Delsarte–Yudin bounds for 45 particles on the sphere S⁷ with the attractive–repulsive power law r⁶ − 10r²

N = 45 classical particles lie on the unit sphere in ℝ⁸, and r is the chord between two. The energy E sums r⁶ − 10r² over all 990 pairs, and E₀ is its minimum. Particles may coincide.

Bounds are rounded outwards (lower ones down, upper ones up). Gaps and the slack on the trial come from the printed bounds.

Write r⁶ − 10r² as f(t), with t = x·y = 1 − r²/2. The zonal polynomials of S⁷ are P₁ = t, P₂ = (8t² − 1)/7, P₃ = (10t³ − 3t)/7, P₄ = (40t⁴ − 20t² + 1)/21, P₅ = (56t⁵ − 40t³ + 5t)/21, … By the addition theorem, each structure factor S_k = 1 + (2/45) Σ_pairs P_k(t) is a sum of squares. For h = Σ c_k P_k,
E = 1012.5 c₀ − 22.5 h(1) + Σ_pairs (f − h) + 22.5 Σ_(k≥1) c_k S_k,
so E₀ ≥ 1012.5 c₀ − 22.5 h(1) if h ≤ f and c₁, c₂, … ≥ 0. Numerically f = −9.00 − 6.40 P₁ + 21.0 P₂ − 5.60 P₃. The negative P₁ term rules out h = f.

Linear programs find h, and interval arithmetic proves h ≤ f. The dual optimum (uncertified) gives a particle w partners at each contact point t, and its first negative S_k shows the least degree worth trying next.
degree | t (w) with w ≥ 0.01 | f(t) | lower bound | next S_k ≤ −0.002 (k ≤ 14) | seconds
1 | 0.087 (44) | −12.172 | −12050 | S₂ = −4.9 | 0.05
2 | 0.225 (41.5), 1 (2.5) | −11.776, 0 | −10990 | – | 0.06

The best of 300 descents puts the particles on 8 sites, to within r = 0.02: 5 sites holding 6 and 3 sites holding 5. Pairs of sites lie at t = 0.087 (×28). Its S_k start 9.1, 0.39, 4.2, 7.3, 6.4, 5.0. Its verified energy gives −10990 ≤ E₀ ≤ −10771. Random positions average −8910, so the correlation energy (the amount that the upper bound saves) is 1861. Relative to the correlation energy, the gap is 69% at degree 1 and 12% at 2.

A short certificate is exactly
h = −10.854 + 10.85 P₂,
with h ≤ f proved on 11 subintervals. It has h(1) = −0.004 against f(1) = 0, so E₀ ≥ −10990. Its slack on the trial is 219. From unrounded values, S₂ supplies 43.6% of that. The table shares out the rest, assigning the trial's pairs to the nearest local minimum of f − h.
t | P₂ | f | h | pairs | share of slack
0.225 | −0.085 | −11.776 | −11.776 | 885 | 56.2%
1 | 1 | 0 | −0.004 | 105 | 0.2%

The same h gives E₀ ≥ −5.427N² + 0.002N for every N.
N | lower | trial's sites × occupancy | upper
43 | −10035 | 3×6 + 5×5 | −9834
44 | −10507 | 4×6 + 4×5 | −10297
45 | −10990 | 5×6 + 3×5 | −10771
46 | −11484 | 6×6 + 2×5 | −11258
47 | −11989 | 7×6 + 1×5 | −11757

Must particles come close? If all pairs have r ≥ r₀, h ≤ f is only needed there, and degree 14 gives E ≥ −10968 for r₀ = 0.4, E ≥ −10954 for r₀ = 0.5 and E ≥ −10935 for r₀ = 0.6. The upper bound isn't exceeded, so this decides nothing.